The Neumann gap of a polyomino of 23 squares

· · A B C · · · ·
· · · D · · · · ·
· · · E F · · · ·
· · · · G H · · ·
I · · J K L M N ·
O P Q R · · S T U
· V · · · · · W ·

With ∂ψ/∂n = 0 on the boundary of these 23 unit squares, the continuum −∇² has λ₁ = 0. Bound λ₂. Does the Payne–Weinberger bound for convex regions survive?

Bounds are rounded outwards (lower ones down, upper ones up). Widths and ratios come from the printed bounds.

Let m be the mean of ψ on a square. Over adjacent pairs, Σ(m − m′)² ≤ ∫|∇ψ|², and the variance within the squares is at most ∫|∇ψ|²/π². Adding the variances between and within them gives 1/λ₂ ≤ 1/a + 1/π², where a is the gap of the squares' graph Laplacian.

Dropping HL and ST leaves a tree. Join every pair of squares by its path. By Cauchy–Schwarz, 23/a is at most the largest total length of the paths through one link.

link | smaller side | sizes | each side's summed distances to it | total length
GK | ABCDEFGH | 8, 15 | 21, 49 | 8×15 + 15×21 + 8×49 = 827
JK | IJOPQRV | 7, 16 | 19, 52 | 7×16 + 16×19 + 7×52 = 780
KL | LMNSTUW | 7, 16 | 16, 55 | 7×16 + 16×16 + 7×55 = 753
JR | IOPQRV | 6, 17 | 13, 68 | 6×17 + 17×13 + 6×68 = 731
FG | ABCDEF | 6, 17 | 14, 65 | 6×17 + 17×14 + 6×65 = 730
LM | MNSTUW | 6, 17 | 10, 71 | 6×17 + 17×10 + 6×71 = 698
EF | ABCDE | 5, 18 | 9, 82 | 5×18 + 18×9 + 5×82 = 662
QR | IOPQV | 5, 18 | 8, 85 | 5×18 + 18×8 + 5×85 = 659
DE | ABCD | 4, 19 | 5, 100 | 4×19 + 19×5 + 4×100 = 571
PQ | IOPV | 4, 19 | 4, 103 | 4×19 + 19×4 + 4×103 = 564
MN | NTUW | 4, 19 | 5, 89 | 4×19 + 19×5 + 4×89 = 527
BD | ABC | 3, 20 | 2, 119 | 3×20 + 20×2 + 3×119 = 457
NT | TUW | 3, 20 | 2, 108 | 3×20 + 20×2 + 3×108 = 424
OP | IO | 2, 21 | 1, 123 | 2×21 + 21×1 + 2×123 = 309
IO | I | 1, 22 | 0, 144 | 22 + 144 = 166
AB | A | 1, 22 | 0, 140 | 22 + 140 = 162
BC | C | 1, 22 | 0, 140 | 22 + 140 = 162
TU | U | 1, 22 | 0, 129 | 22 + 129 = 151
TW | W | 1, 22 | 0, 129 | 22 + 129 = 151
PV | V | 1, 22 | 0, 125 | 22 + 125 = 147
MS | S | 1, 22 | 0, 97 | 22 + 97 = 119
GH | H | 1, 22 | 0, 84 | 22 + 84 = 106

So a ≥ 23/827 and λ₂ ≥ 0.0277. The full Laplacian has the diagonal (1, 3, 1, 2, 2, 2, 3, 2, 1, 2, 3, 3, 3, 2, 2, 3, 2, 2, 2, 4, 1, 1, 1). With 0.0474 taken off it, the pivots are 0.953, 1.90, 0.427, 0.780, 0.671, 0.463, 0.791, 0.689, 0.953, 1.95, −1.14, 8.54, 2.84, 1.60, 0.903, 1.84, 1.41, 0.762, 1.52, 2.34, 0.525, 0.0066, 0.011. Only K's is negative, so a > 0.0474 and λ₂ ≥ 0.0471. From above, try a bilinear ψ with these corner values:

  ·   · −13 −13 −13 −13   ·   ·   ·   ·
  ·   · −13 −12 −12 −13   ·   ·   ·   ·
  ·   ·   ·  −9  −8  −6   ·   ·   ·   ·
  ·   ·   ·  −8  −6  −4  −3   ·   ·   ·
 22  22   ·   5   1  −2  −4  −6  −6   ·
 22  21  16   9   5  −1  −5  −6  −7  −7
 21  20  17  11   9   ·  −6  −6  −7  −7
  ·  19  19   ·   ·   ·   ·  −7  −7   ·

Summed from A to W, ∫|∇ψ|² = (4 + 6 + 4 + 76 + 28 + 48 + 148 + 12 + 4 + 192 + 168 + 58 + 16 + 4 + 12 + 100 + 268 + 112 + 4 + 6 + 0 + 24 + 4)/6 = 649/3, ∫ψ² = (5854 + 5628 + 5854 + 3820 + 2176 + 1320 + 340 + 384 + 17032 + 996 + 102 + 352 + 1000 + 1408 + 15882 + 12370 + 6454 + 2656 + 1192 + 1524 + 1764 + 12666 + 1642)/36 = 25604/9 and ∫ψ = −1. Without its mean, ψ gives λ₂ ≤ 0.0761. On triangles of diameter h, Crouzeix–Raviart elements with Liu's correction, and conforming linear ones, give these lower and upper bounds:

h | edges | lower | upper | width/upper | time
1 | 160 | 0.0560 | 0.0768 | 27% | 10 ms
1/2 | 596 | 0.0609 | 0.0693 | 12% | 30 ms
1/4 | 2296 | 0.0631 | 0.0665 | 5.1% | 60 ms
1/8 | 9008 | 0.0641 | 0.0655 | 2.1% | 0.4 s (also bounding λ₃ to λ₆)

The farthest corners are 7 apart across and 6 in height. For a convex region, Payne and Weinberger would give λ₂ ≥ π²/85 = 0.116. Here that is false: it is 1.77 times the upper bound 0.0655, and the bilinear trial state already refutes it.